Be–H stretches of BeH₂ with 2 quanta

In BeH₂, take 2 Be–H bonds that share their Be atom, and no other motion. With Δrᵢ a bond's extension and Morse parameters a = 1.37 Å⁻¹, let xᵢ = aᵢΔrᵢ ∈ ℝ, pᵢ = −i∂/∂xᵢ and yᵢ = 1 − exp(−xᵢ). Masses, angles and B3LYP/def2-TZVPP force constants, rounded, give in cm⁻¹

H = 34.9(p₁² + p₂²) − 7.02p₁p₂ + 32900(y₁² + y₂²) + 30y₁y₂.

With eigenvalues E₀ ≤ E₁ ≤ … counted by multiplicity, enclose the cluster E₃ to E₅, in which the bonds share 2 quanta. All claims are about this model, not about experiment.

Bounds, including derived ones and the highest Ritz value, are rounded outwards (lower ones down, upper ones up), and the fraction paid for each cross term is rounded up. Percentages come from the printed numbers.

Uncoupled, the Morse levels are 2143.091(v + ½) − 34.9(v + ½)². In products of those states the cluster's diagonal energies are 6202.5 for |20⟩, |02⟩; 6272.3 for |11⟩. Moving one quantum gives elements such as ⟨20|H|11⟩ = −140.6; for harmonic bonds 1 and 2 with a single quantum it would be −3.51·30.70 + 15/30.70 = −107.3, where 30.70 is √(32900/34.9). The eigenvalues of this block are the usual local-mode estimate, and are not bounds.

To count levels, pay for each cross term out of its two squares (2|ab| ≤ a² + b²). That leaves 0.899 of the pᵢ² terms and 0.999 of the yᵢ² terms, so H is at least a sum of Morse oscillators with levels 2030.969(v + ½) − 31.3751(v + ½)². It gives E₃ ≥ 5888.9, which is 136 too low. But it has just 6 states with at most 2 quanta, and the lowest of the others, |03⟩, proves E₆ ≥ 7731.6.

That is 1292 above the highest Ritz value in those 6 products, 6439.43, so Temple's inequality, with that Ritz vector's variance, gives E₅ ≥ 6410.99. For the other levels it would divide by spacings inside the cluster. Lehmann's method needs only the outer gap: if (H − λ)(H − 7731.6) is negative on a j-dimensional space, then E_(6−j) > λ. The table gives the distance between Lehmann's and Ritz's bounds before rounding, for three levels and for the widest in the cluster, which is also given relative to the cluster's spread of 405.

quanta in the basis | functions | E₀ | E₃ | E₅ | widest | widest/spread | time
≤ 2 | 6 | 0.13 | 23 | 28 | 28 | 6.9% | 20 ms
≤ 4 | 15 | 0.00090 | 3.2 | 1.0 | 3.2 | 0.79% | 20 ms
≤ 6 | 28 | 1.7×10⁻⁵ | 0.022 | 0.033 | 0.035 | 0.0086% | 30 ms
≤ 8 | 45 | 3.3×10⁻⁷ | 0.0012 | 0.00071 | 0.0012 | 0.00030% | 30 ms

The best enclosures are 2122.96616 ≤ E₀ ≤ 2122.96617 and the following. The last column is the Ritz state's weight on products with all quanta in one bond, uncertified.

level | enclosure | block's eigenvalue | which is | weight
E₃ | [6025.0242, 6025.0255] | 6033.53 | too high | 0.59
E₄ | [6197.54755, 6197.54837] | 6205.78 | too high | 1.00
E₅ | [6430.32678, 6430.32750] | 6437.91 | too high | 0.41

The same calculation encloses the lower clusters. The lowest 2 levels of a cluster span [204.55, 204.56] with 1 quantum and [172.52, 172.53] with 2. So for these Be–H bonds the span provably shrinks from 1 to 2 quanta.

Gaps and ratios use the printed bounds unless stated. Intermediate decimals and uncertified values are each rounded from full precision.